Five quantum particles joined as a network of 6 bonds: bounds from springs

Five distinguishable particles of mass 1 move in the three-dimensional continuum at zero total momentum. They are bonded along 12, 14, 15, 23, 34, 45, and H = Σpᵢ²/2mᵢ + Σ_bonds v(r), with ħ = 1. Bound the ground-state energy E for v = ln r and v = r.

Bounds are rounded outwards (lower ones down, upper ones up), and the constants in their formulas in the safe direction. Percentages come from the printed numbers.

If the kinetic energy is at least Σap², with each p conjugate to its bond, then E is at least the sum of the lowest levels e(a) of ap² + v. The naive split divides each particle's 1/2m equally among its bonds. Any springs kr²/2 on the bonds give a split that wastes nothing: if their ground state has ⟨r²⟩ = (3/2)D on a bond, then a = kD²/2 and p = Σₗ⟨rₗ·r⟩pₗ/⟨r²⟩ (optimized Hall–Post). In the tables D, a and e are rounded down in turn, and sums count each bond of a row. For k = 1 the normal modes' z = ω² solve (z² − 5z + 5)(z² − 7z + 11) = 0, and are 1.38, 2.38, 3.62, 4.62, so Σω = ΣD ≈ 6.770.
bonds | naive a | D | a
12, 34 | 1/6 + 1/4 = 5/12 | 1.163170 | 0.676482
14 | 1/6 + 1/6 = 1/3 | 1.031618 | 0.532117
15, 45 | 1/6 + 1/4 = 5/12 | 1.108555 | 0.614447
23 | 1/4 + 1/4 = 1/2 | 1.194936 | 0.713936

For v = ln r, scaling gives e(a) ≥ 1.04433 + (ln a)/2. The best springs obey k ∝ 1/D, solved by iteration (0.04 s) and rounded.
bond | naive e | e at k = 1 | tuned k | D | a | e
12 (×2) | 0.6065 | 0.84890 | 0.84 | 1.26244 | 0.66937 | 0.84362
14 | 0.4950 | 0.72888 | 1 | 1.06053 | 0.56236 | 0.75652
15 (×2) | 0.6065 | 0.80081 | 0.92 | 1.15280 | 0.61131 | 0.79825
23 | 0.6977 | 0.87584 | 0.8 | 1.32219 | 0.69927 | 0.86547
Summing over bonds gives E ≥ 3.6187 (naive), 4.90414 (k = 1) and 4.90573 (tuned k). Parabolas α + 0.396 kr²/2 that touch v lie above it, so envelope theory gives Σα + (3/2)Σω ≤ 0.1484 + 9.5406 × √0.396, and E ≤ 6.1522. A Gaussian with variances sD has ⟨H⟩ ≤ 2.3852/s + 3 ln s + 2.7332, so E ≤ 5.0453 at s = 0.795. Write it as exp(−ρ²/4s). Any function of this hyperradius ρ sees at most −0.79507∇² + 6 ln ρ − 4.4645 in 12 dimensions, the operator that reproduces those terms, so E ≤ 5.0046. A sum of 50 Gaussians reaches 4.9527 (7.0 s).
Thus 4.90573 ≤ E ≤ 4.9527. Relative to ⟨T⟩ = 3, the three splits fall short by 44%, 1.6% and 1.6%, and the envelope misses by 40%. Tuning the springs closes 3% of the gap left at k = 1.

For v = r, scaling gives e(a) ≥ 2.3381 a^(1/3). The best springs obey k ∝ 1/√D, solved by iteration (0.04 s) and rounded.
bond | naive e | e at k = 1 | tuned k | D | a | e
12 (×2) | 1.746 | 2.052493 | 0.93 | 1.202957 | 0.672904 | 2.048868
14 | 1.621 | 1.894663 | 1 | 1.044544 | 0.545536 | 1.910458
15 (×2) | 1.746 | 1.987732 | 0.96 | 1.129604 | 0.612482 | 1.985611
23 | 1.855 | 2.089694 | 0.92 | 1.242225 | 0.709836 | 2.085686
Summing over bonds gives E ≥ 10.460 (naive), 12.064807 (k = 1) and 12.065102 (tuned k). Parabolas α + 0.742 kr²/2 that touch v lie above it, so envelope theory gives Σα + (3/2)Σω ≤ 4.260 + 9.891 × √0.742, and E ≤ 12.781. A Gaussian with variances sD has ⟨H⟩ ≤ 2.47266/s + 10.3021 √s, so E ≤ 12.100 at s = 0.613. Functions of its hyperradius see at most −0.824220∇² + 3.03650 ρ in 12 dimensions, so E ≤ 12.089. A sum of 50 Gaussians reaches 12.076 (8.5 s).
Thus 12.065102 ≤ E ≤ 12.076. Relative to the best upper bound, the three splits fall short by 13%, 0.093% and 0.090%, and the envelope misses by 5.8%. Tuning the springs closes 3% of the gap left at k = 1.